Consistent marginals for the spin-3/2 Heisenberg chain with biquadratic exchange

Each site n ∈ ℤ has a spin Sₙ of length 3/2 (ħ = 1), and

H = Σₙ [Sₙ·Sₙ₊₁ + 0.1 (Sₙ·Sₙ₊₁)²].

Bound the ground-state energy per site, e, by requiring a cluster's density matrix to look translation invariant.

Gaps and percentages come from the printed, rounded numbers.

On S₁…S₄, sharing each term equally among its copies gives

K = (1/3) (S₁·S₂ + S₂·S₃ + S₃·S₄) + (1/30) [(S₁·S₂)² + (S₂·S₃)² + (S₃·S₄)²],

whose translates add up to H. The lowest sectors of K begin at −2.05031 for total spin 0 (4 multiplets), −1.982 for 1 (9) and −1.764 for 2 (11). So e ≥ −2.0504 (bounds are verified and rounded outwards). Averaged over translations, the true state has the same reduced density matrix (marginal) on S₁S₂S₃ and S₂S₃S₄, and minimizing ⟨K⟩ under that condition raises the bound to −2.02961. To see what matters, each row below requires one more operator to have the same mean on all its copies in the cluster. Each was picked for its gain and simplicity, from up to 13 tried at that step.

operator | copies' means in the previous optimal density matrix | e ≥ | part of the full gain so far
Sₙ·Sₙ₊₁ | −3.20, −2.73, −3.20 | −2.0298 | 99%

The multipliers of these conditions add terms that cancel between translates. Rounded, they give the certificate

K′ = 0.25 S₁·S₂ + 0.5 S₂·S₃ + 0.25 S₃·S₄ + 0.025 (S₁·S₂)² + 0.05 (S₂·S₃)² + 0.025 (S₃·S₄)².

For total spin 0, with S₁ + S₂ of length 0, 1, 2 or 3, the matrix is [[−15/16, 19√3/32, 3√5/40, 0], [19√3/32, −22/25, 4√15/25, 3√21/200], [3√5/40, 4√15/25, −33/40, 33√35/800], [0, 3√21/200, 33√35/800, 147/400]]. The lowest sectors of K′ begin at −2.0296005 for total spin 0, −1.976 for 1 and −1.829 for 2. So e ≥ −2.02961. This beats the last row, because rounding has also made the shares of (Sₙ·Sₙ₊₁)² unequal.

On S₁…S₅, equal shares give −1.9883, and equal marginals on S₁…S₄ and S₂…S₅ give −1.9752.

operator | copies' means in the previous optimal density matrix | e ≥ | part of the full gain so far
Sₙ·Sₙ₊₁ | −3.06, −2.77, −2.77, −3.06 | −1.9754 | 98%

Rounded, the multipliers of these conditions give

K″ = 0.205 S₁·S₂ + 0.295 S₂·S₃ + 0.295 S₃·S₄ + 0.205 S₄·S₅ + 0.025 (S₁·S₂)² + 0.025 (S₂·S₃)² + 0.025 (S₃·S₄)² + 0.025 (S₄·S₅)².

The lowest sectors of K″ begin at −1.896 for total spin ½, −1.97532 for 3/2 and −1.777 for 5/2. So e ≥ −1.9754. The full −1.9752 uses all the conditions, in a separate certificate.

Matrix-product states of bond dimension χ give e ≤ −1.875 (χ = 2), −1.920 (χ = 4), −1.933 (χ = 8), −1.935 (χ = 16) and −1.936 (χ = 32). The best product state found has −1.519, so the correlation energy is about 0.417. The table's three lower bounds impose no condition, equal means for the terms of H, and equal marginals. The gap from the third to −1.936 is given relative to the correlation energy.

cluster | states | no condition | terms of H | marginals | gap | time
S₁S₂ | 16 | −2.34375 | −2.34375 | −2.34375 | 98% | 0.2 s
S₁S₂S₃ | 64 | −2.02961 | −2.02961 | −2.02961 | 22% | 0.09 s
S₁…S₄ | 256 | −2.0504 | −2.02961 | −2.02961 | 22% | 0.2 s
S₁…S₅ | 1024 | −1.9883 | −1.9752 | −1.9752 | 9.4% | 0.3 s
S₁…S₆ | 4096 | −1.998 | −1.9752 | −1.9752 | 9.4% | 3 s

Hence −1.9752 ≤ e ≤ −1.936. The lower bound comes from the marginals on S₁…S₅, by a separate certificate that is not printed. On S₁…S₆, operators outside H add nothing to the digits of −1.9752.

uncertified mean | optimum on 4 spins | on 6 | trial state
Sₙ·Sₙ₊₁ | −2.991 | −2.890 | −2.820
(Sₙ·Sₙ₊₁)² | 9.612 | 9.152 | 8.836

The optimum has entropy under 0.01 bits on S₁…S₄ but 2.00 on S₁S₂S₃, a drop that no translation-invariant state can have. On S₁…S₆ the drop is 2.0 bits.

With coefficient g on O = (Sₙ·Sₙ₊₁)², equal marginals within S₁…S₅ and freshly optimized trial states with χ ≤ 16 give:

g | e ≥ | e ≤ | product state | gap | ⟨O⟩ at the optimum | in the trial state
0.05 | −2.435 | −2.379 | −1.884 | 11% | 9.238 | 8.915
0.1 | −1.9752 | −1.935 | −1.519 | 9.7% | 9.152 | 8.836
0.15 | −1.521 | −1.496 | −1.153 | 7.3% | 9.046 | 8.729
0.2 | −1.0720 | −1.0636 | −0.7875 | 3.0% | 8.835 | 8.556
0.3 | −0.532 | −0.499 | −0.056 | 7.4% | 3.901 | 3.890